Order of two Bloch levels at M in a hexagonal lattice with space group P3̄m1

A particle in the infinite continuum has H = −∇² + V, with

V = 0.2 C₁ − 0.05 C₂ + 0.05 C₃
C₁ = cos z
C₂ = cos(x + z) + cos(y − z) + cos(x − y − z)
C₃ = cos(x − z) + cos(y + z) + cos(x − y + z)

The coordinates are the phases bᵢ·r of the cell's reciprocal basis, so ∇² = ∂x² + ∂x∂y + ∂y² + 0.5∂z², with energies in units of ħ²b₁²/2m. Reciprocal vectors G = (h, j, l) have integer entries, and |G|² = h² + hj + j² + 0.5l².

At Bloch vector k = (1/2, 0, 0), sector A is even under (x, y, z) → (x, x − y, z), and odd under (−x, −x + y, −z). Sector B is even under (−x, −x + y, −z) and (x, x − y, z). Bound their lowest levels, E_A and E_B, and Δ = E_B − E_A.

Bounds are rounded outwards (lower ones down, upper ones up). Percentages, and bounds on Δ for this V, come from the printed numbers.

Term by term V ≥ −(0.2×1 + 0.05×3 + 0.05×3) = −0.5, and subdividing the cell proves V ≥ v = −0.328.

Sector A has symmetrized waves of kinetic energy 0.25, 0.75, 0.75, …, of which 15 are needed.

function | kinetic energy t | mean square
f₁ = sin(x/2) | 0.25 | 1/2
f₂ = sin(x/2 + z) | 0.75 | 1/2
f₃ = sin(x/2 − z) | 0.75 | 1/2
f₄ = cos(x/2 − y) sin z | 1.25 | 1/4
f₅ = sin(3x/2 − y) + sin(x/2 + y) | 1.75 | 1
f₆ = sin(3x/2) | 2.25 | 1/2
f₇ = sin(3x/2 − y + z) + sin(x/2 + y + z) | 2.25 | 1
f₈ = sin(3x/2 − y − z) + sin(x/2 + y − z) | 2.25 | 1
f₉ = sin(x/2 + 2z) | 2.25 | 1/2
f₁₀ = sin(x/2 − 2z) | 2.25 | 1/2
f₁₁ = sin(3x/2 + z) | 2.75 | 1/2
f₁₂ = sin(3x/2 − z) | 2.75 | 1/2
f₁₃ = cos(x/2 − y) sin 2z | 2.75 | 1/4
f₁₄ = sin(3x/2 − y + 2z) + sin(x/2 + y + 2z) | 3.75 | 1
f₁₅ = sin(3x/2 + 2z) | 4.25 | 1/2

C₁f₁ = (1/2) f₂ + (1/2) f₃
C₂f₁ = −(1/2) f₂ + f₄ + (1/2) f₈ + (1/2) f₁₁
C₃f₁ = −(1/2) f₃ − f₄ + (1/2) f₇ + (1/2) f₁₂
Vf₁ = 0.125 f₂ + 0.075 f₃ − 0.1 f₄ + 0.025 f₇ − 0.025 f₈ − 0.025 f₁₁ + 0.025 f₁₂
C₁f₂ = (1/2) f₁ + (1/2) f₉
C₂f₂ = −(1/2) f₁ + (1/2) f₅ + f₁₃ + (1/2) f₁₅
C₃f₂ = (1/2) f₆ − (1/2) f₁₀ + (1/2) f₁₄
Vf₂ = 0.125 f₁ − 0.025 f₅ + 0.025 f₆ + 0.1 f₉ − 0.025 f₁₀ − 0.05 f₁₃ + 0.025 f₁₄ − 0.025 f₁₅

So f₁ has energy θ = 0.25, and squared couplings (after normalization) w₂ = 0.125² = 0.015625, w₃ = 0.075² = 0.005625, w₄ = 0.1²/2 = 0.005, w₇ = 0.025²×2 = 0.00125, w₈ = 0.025²×2 = 0.00125, w₁₁ = 0.025² = 0.000625 and w₁₂ = 0.025² = 0.000625. Orthogonal to f₁ and f₂, H ≥ t + v ≥ 0.75 − 0.328 = 0.422. So E = 0.1887 is a lower bound if the Schur complement of H − E on f₁ and f₂ is nonnegative. Each other function lowers that by at most the product of its couplings over t + v − E, which leaves 1/2 × [[a, b], [b, c]], with
a = 0.0613 − 0.005625/0.2333 − 0.005/0.7333 − 0.0025/1.7333 − 0.00125/2.2333 ≥ 0.02836
c = 0.5613 − 0.00125/1.2333 − 0.01125/1.7333 − 0.00125/2.2333 − 0.00125/3.2333 − 0.000625/3.7333 ≥ 0.55268
b = 0.125
As a > 0 and ac ≥ b², E_A ≥ 0.1887. From above, f₁ + u f₂ has energy (0.25 + 0.25 u + 0.75 u²)/(1 + u²), and u = −0.24 gives E_A ≤ 0.2205.

Sector B starts at t = 0.25, 0.75, 0.75, …, of which 16 are needed.

function | t | mean square
g₁ = cos(x/2) | 0.25 | 1/2
g₂ = cos(x/2 + z) | 0.75 | 1/2
g₃ = cos(x/2 − z) | 0.75 | 1/2
g₄ = cos(x/2 − y) | 0.75 | 1/2
g₅ = cos(x/2 − y) cos z | 1.25 | 1/4
g₆ = cos(3x/2 − y) + cos(x/2 + y) | 1.75 | 1
g₇ = cos(3x/2) | 2.25 | 1/2
g₈ = cos(3x/2 − y + z) + cos(x/2 + y + z) | 2.25 | 1
g₉ = cos(3x/2 − y − z) + cos(x/2 + y − z) | 2.25 | 1
g₁₀ = cos(x/2 + 2z) | 2.25 | 1/2
g₁₁ = cos(x/2 − 2z) | 2.25 | 1/2
g₁₂ = cos(3x/2 + z) | 2.75 | 1/2
g₁₃ = cos(3x/2 − z) | 2.75 | 1/2
g₁₄ = cos(x/2 − y) cos 2z | 2.75 | 1/4
g₁₅ = cos(3x/2 − y − 2z) + cos(x/2 + y − 2z) | 3.75 | 1
g₁₆ = cos(3x/2 − 2z) | 4.25 | 1/2

C₁g₁ = (1/2) g₂ + (1/2) g₃
C₂g₁ = (1/2) g₂ + g₅ + (1/2) g₉ + (1/2) g₁₂
C₃g₁ = (1/2) g₃ + g₅ + (1/2) g₈ + (1/2) g₁₃
Vg₁ = 0.075 g₂ + 0.125 g₃ + 0.025 g₈ − 0.025 g₉ − 0.025 g₁₂ + 0.025 g₁₃
C₁g₃ = (1/2) g₁ + (1/2) g₁₁
C₂g₃ = g₄ + (1/2) g₇ + (1/2) g₁₀ + (1/2) g₁₅
C₃g₃ = (1/2) g₁ + (1/2) g₆ + g₁₄ + (1/2) g₁₆
Vg₃ = 0.125 g₁ − 0.05 g₄ + 0.025 g₆ − 0.025 g₇ − 0.025 g₁₀ + 0.1 g₁₁ + 0.05 g₁₄ − 0.025 g₁₅ + 0.025 g₁₆

Here θ = 0.25, and w₂ = 0.075² = 0.005625, w₃ = 0.125² = 0.015625, w₈ = 0.025²×2 = 0.00125, w₉ = 0.025²×2 = 0.00125, w₁₂ = 0.025² = 0.000625 and w₁₃ = 0.025² = 0.000625. Keeping g₁ and g₃, with E = 0.1941 below 0.75 − 0.328:
a = 0.0559 − 0.005625/0.2279 − 0.0025/1.7279 − 0.00125/2.2279 ≥ 0.02921
c = 0.5559 − 0.0025/0.2279 − 0.00125/1.2279 − 0.01125/1.7279 − 0.00125/2.2279 − 0.00125/3.2279 − 0.000625/3.7279 ≥ 0.53628
b = 0.125
As a > 0 and ac ≥ b², E_B ≥ 0.1941. From above, g₁ + u g₃ has energy (0.25 + 0.25 u + 0.75 u²)/(1 + u²), and u = −0.24 gives E_B ≤ 0.2205.

So far −0.0264 ≤ Δ ≤ 0.0318, which leaves the order open. Now let P project on a sector's n functions of least kinetic energy, listed above or not. Ritz's upper bound ignores the rest. Schur's lower bound keeps the couplings to them, but lowers V to −0.328 among them. Aronszajn's lowers W = V + 0.328 ≥ 0 to WP(PWP)⁻¹PW, and also bounds the second level, which Temple's inequality needs.

sector | n | Ritz (upper) | Schur | Aronszajn | Temple | (upper − best lower)/splitting | time
A | 1 | 0.250 | 0.160 | 0.176 | 0.075 | 1647% | 3 ms
A | 3 | 0.2107 | 0.2017 | 0.2020 | 0.1931 | 194% | 4 ms
A | 10 | 0.20472 | 0.20395 | 0.20397 | 0.20145 | 17% | 5 ms
A | 23 | 0.2040497 | 0.2040469 | 0.2040469 | 0.2040241 | 0.062% | 6 ms
A | 52 | 0.20404712 | 0.20404711 | 0.20404711 | 0.20404703 | 0.00022% | 10 ms
B | 1 | 0.250 | 0.165 | 0.179 | 0.104 | 1581% | 4 ms
B | 4 | 0.2106 | 0.2081 | 0.2082 | 0.2002 | 53% | 4 ms
B | 11 | 0.20905 | 0.20847 | 0.20847 | 0.20604 | 13% | 4 ms
B | 30 | 0.20853930 | 0.20853885 | 0.20853886 | 0.20853323 | 0.0098% | 5 ms
B | 68 | 0.20853889 | 0.20853888 | 0.20853888 | 0.20853887 | 0.00022% | 11 ms

Hence 0.00449176 ≤ Δ ≤ 0.00449178, and A is lower. Among all the levels at this k (uncertified), E_A is band 1 and E_B is band 2.

First-order perturbation theory gives Δ = 0, missing the splitting. Second order gives 0.25 − 0.02125/0.5 − 0.005/1 − 0.0025/2 − 0.00125/2.5 ≈ 0.20075 for A, which is provably too low, by about 73% of |Δ|. For B it gives 0.25 − 0.02125/0.5 − 0.0025/2 − 0.00125/2.5 ≈ 0.20575, which is provably too low, by about 62% of |Δ|.

With λV in place of V, the two unrounded second-order sums predict Δ ≈ 0.005 λ².

λ | predicted | certified Δ
−1 | 0.00500 | [0.00449, 0.00450]
0.25 | 0.000313 | [0.000310, 0.000311]
0.5 | 0.00125 | [0.00121, 0.00122]
1 | 0.00500 | [0.00449, 0.00450]
2 | 0.0200 | [0.0145, 0.0146]
4 | 0.0800 | [0.0391, 0.0392]